Two qubits with XY exchange, and one mode with rotating-wave coupling

With Pauli matrices X, Y, Z and an untruncated oscillator a, in units of a's quantum,
H = 0.5(Z₁ + Z₂) + 0.25(X₁X₂ + Y₁Y₂) + a†a + [(X₁ − iY₁ + 0.5X₂ − 0.5iY₂)a† + h.c.].
Bound the ground energy E from below, by sums of squares and by constraints on the ground state's moments.

Bounds are rounded outwards (lower ones down, upper ones up). Gaps and percentages come from the printed numbers.

H is real and commutes with Z₁Z₂(−1)^(a†a). A Ritz state with up to 3 quanta gives E ≤ −2.51513007, which is S ≈ 1.52 below the uncoupled level at −1.000. Dropping the square A†A with A = X₁ − iY₁ + 0.5X₂ − 0.5iY₂ + a leaves −2.5 − 1.5Z₁ − 0.75(X₁X₂ + Y₁Y₂), so E ≥ −4.6214, a gap of 1.4 S.

Any other squares A†A may be dropped too, if what remains acts on the qubits alone. Letting A combine a, a† and qubit operators of the same symmetry gives −3.1459, closing 70% of that gap. Further terms in A, the best pair first, with the runners-up in brackets:
Z₁a and Z₁a†: −2.5857, 97% closed (in their place, the pair with Z₂a would reach about −3.0181 and that with Z₁Z₂a −3.1212).
Z₂a and Z₂a†: −2.5254, 99.5% closed (in their place, the pair with Z₁Z₂a would reach about −2.5254 and that with X₁X₂a −2.5746).

Pruned and rounded, such a certificate is H = R + Σ Qᵢⱼvᵢ†vⱼ, with Q positive semidefinite and given by its lower triangle:
v = (X₁, iY₁, iY₂, X₁Z₂, Z₁X₂, iZ₁Y₂, a, a†, Z₁a, Z₁a†),
Q = [0.044; −0.115, 1.098; −0.011, 0.376, 0.159; 0.023, −0.326, −0.123, 0.103; −0.1, 0.455, 0.106, −0.115, 0.282; 0.071, −0.121, 0.015, 0.014, −0.152, 0.128; 0.032, −0.458, −0.173, 0.142, −0.162, 0.02, 0.202; −0.032, 0.458, 0.173, −0.142, 0.162, −0.02, −0.2, 0.202; −0.119, 0.547, 0.128, −0.139, 0.335, −0.179, −0.196, 0.196, 0.401; −0.035, 0.453, 0.168, −0.139, 0.165, −0.025, −0.196, 0.196, 0.2, 0.195].
Expanding reproduces H's terms with oscillators, for example:
X₁a: 0.032 − 0.032 + 0.547 + 0.453 = 1
iY₁a: 0.119 − 0.035 + 0.458 + 0.458 = 1
X₂a: 0.335 + 0.165 = 0.5
iY₂a: 0.173 + 0.173 + 0.179 − 0.025 = 0.5
a†a: 0.202 + 0.202 + 0.401 + 0.195 = 1
X₁Z₂a: 0.142 − 0.142 = 0
iY₁Z₂a: 0.139 − 0.139 = 0
Z₁X₂a: −0.162 + 0.162 = 0
iZ₁Y₂a: −0.128 + 0.168 − 0.02 − 0.02 = 0
a²: −0.2 + 0.2 = 0
What remains is R = −2.211 − 0.152Z₁ + 0.15Z₂ − 0.414(X₁X₂ + Y₁Y₂) − 0.44Z₁Z₂, whose lowest eigenvalue gives E ≥ −2.653. This short version closes 93% of the first gap.

Allowing every A that is linear in the oscillator is the same as minimizing ⟨H⟩ over moments of degree 2 with all ⟨A†A⟩ ≥ 0, and gives −2.5254. An eigenstate also has ⟨[H, O]⟩ = 0.
A ground state has ⟨O†[H, O]⟩ ≥ 0 as well, since O cannot lower its energy. One case limits the fourth moment:
O = a²: ⟨2X₁a†²a − 2iY₁a†²a + X₂a†²a − iY₂a†²a + 2a†²a²⟩ ≤ 0.

In the table O runs over the products whose commutator fits the degree, and ⟨Oᵢ†[H, Oⱼ]⟩ is a positive matrix.
constraints | moments | lower bound | gap/S | time
degree 2: squares | 27 | −2.5254 | 0.0068 | 10 ms
and [H, O] | 27 | −2.5254 | 0.0068 | 20 ms
and O†[H, O] | 27 | −2.5254 | 0.0068 | 40 ms
degree 4: squares alone | 65 | −2.5254 | 0.0068 | 30 ms
and O†[H, O] for O = a² | 65 | −2.5254 | 0.0068 | 20 ms
and [H, O] | 65 | −2.5254 | 0.0068 | 40 ms
and O†[H, O] | 65 | −2.51513010* | 2.0e-8 | 0.1 s
*Proved, but the solver was too inaccurate to tell whether these constraints give more.
Squares of degree 4 alone gain nothing, as their quartic terms cannot cancel. The solver's residuals are bounded with the ground state's ‖aᵏψ‖ ≤ 3ᵏ, which follows from taking those powers for O. Maximizing ⟨H⟩ under the last row's constraints gives E ≤ −2.21 with no trial state.

With ⟨H⟩ held below the Ritz bound, the sixth row encloses these moments of the equal mixture of ground states:
moment | first row's optimum (uncertified) | proved
⟨Z₁⟩ | −0.053 | [−0.07, −0.04]
⟨Z₂⟩ | −0.262 | [−0.31, −0.22]
⟨X₁X₂⟩ | 0.461 | [0.35, 0.57]
⟨Y₁Y₂⟩ | 0.461 | [0.35, 0.57]
⟨X₁a⟩ | −0.754 | [−0.90, −0.61]
⟨iY₁a⟩ | −0.754 | [−0.90, −0.61]
⟨X₂a⟩ | −0.711 | [−0.86, −0.56]
⟨iY₂a⟩ | −0.711 | [−0.86, −0.56]
⟨a²⟩ | within 1e-4 of 0 | [−0.40, 0.40]